Exact dimer ground states of a spin-½ chain with two dimers per cell

Each cell n ∈ ℤ has spins aₙ, bₙ, cₙ and dₙ of length ½ (ħ = 1), in that order. With Tₙ = aₙ + bₙ and Uₙ = cₙ + dₙ,

H = D + λV, D = Σₙ [0.5 Tₙ² + Uₙ²], V = Σₙ [dₙ·Tₙ₊₁ + bₙ·Uₙ + bₙ₊₁·Uₙ].

Singlets on these dimers have energy 0. Bracket the range −λ₋ ≤ λ ≤ λ₊ in which no state is lower.

Bounds are rounded outwards (lower ones down, upper ones up). Percentages come from the printed bounds.

If C is a spin, or a sum of spins, outside a dimer of total spin T, and has length at most ℓ, then −r T²/2 ≤ C·T ≤ ℓ T²/2, with r = 1 for ℓ = ½ and ℓ + 1 otherwise, the triplet being the worst case. H ≥ 0 as long as each dimer's term in D pays for its terms in λV.

For λ > 0, the terms of V, grouped by dimer, obey dₙ₋₁·Tₙ ≥ −Tₙ²/2 and (bₙ + bₙ₊₁)·Uₙ ≥ −2 Uₙ²/2, so λ₊ ≥ 1. H is also the sum of the translates of

0.5 T₂² + 0.59 U₁² + 0.41 U₂² + λ[d₁·T₂ + b₂·U₂ + b₂·U₁],

which on c₁…d₂ first turns negative at |λ| = 1.0900 for total spin 0, 1.0875 for 1 and 1.4106 for 2 (and no sooner for any other), so λ₊ ≥ 1.087.

Any state with ⟨λV⟩ < 0 wins once |λ| > ⟨D⟩/|⟨V⟩|. Trial states that gained little or nothing are left out. As a product state that repeats every two cells, couple a₁ + c₁ (spin 1) with b₁ to total spin ½, pointing up, so that, for example, ⟨a₁·b₁⟩ = −1/2, ⟨aᶻ₁⟩ = 1/3 and ⟨bᶻ₁⟩ = −1/6; couple d₁ with b₂ to a singlet, so that ⟨d₁·b₂⟩ = −3/4; likewise c₂ with d₂; point a₂ up. Per cell this has ⟨D⟩ = 5/4 and ⟨V⟩ = −1, so λ₊ ≤ 5/4. The best state of a finite run, with singlets elsewhere, gives λ₊ ≤ 1.2105 on a₁…b₂ (total spin 1), 1.1559 on c₁…b₃ (1), 1.1419 on a₁…b₃ (1) and 1.1359 on c₁…b₄ (1). Matrix-product states of bond dimension χ give λ₊ ≤ 1.6402/1.4636 ≤ 1.1207 (χ = 8) and 1.5426/1.3787 ≤ 1.1189 (χ = 16). The shares printed above for c₁…d₂ are rounded, so its optimized bound below is higher. Sharing each term among its copies in a cluster, equally or optimally, gives these lower bounds on λ₊:

best cluster tried of each length | equal shares | optimized | short of 1.1189 by | time
b₁…b₂ | 0.9999 | 0.9999 | 11% | 0.02 s
c₁…d₂ | 0.9999 | 1.090 | 2.6% | 0.02 s
b₁…d₂ | 0.789 | 1.090 | 2.6% | 0.03 s
c₁…b₃ | 0.894 | 1.097 | 2.0% | 0.05 s
b₁…b₃ | 0.9999 | 1.097 | 2.0% | 0.09 s
c₁…d₃ | 0.925 | 1.107 | 1.1% | 0.2 s
b₁…d₃ | 0.871 | 1.107 | 1.1% | 0.6 s
c₁…b₄ | 0.994 | 1.108 | 0.97% | 3 s

So 1.108 ≤ λ₊ ≤ 1.1189. The lower bound comes from the row c₁…b₄, and the upper from the state with χ = 16, by separate certificates that are not printed.

For λ < 0, the terms of −V, grouped by dimer, obey −dₙ₋₁·Tₙ ≥ −(1/2) Tₙ²/2 and −(bₙ + bₙ₊₁)·Uₙ ≥ −Uₙ²/2, so λ₋ ≥ 2.

As a product state that repeats every cell, point a₁, b₁, c₁, d₁ up. Per cell this has ⟨D⟩ = 3 and ⟨V⟩ = 3/2, so λ₋ ≤ 2. So λ₋ = 2 exactly.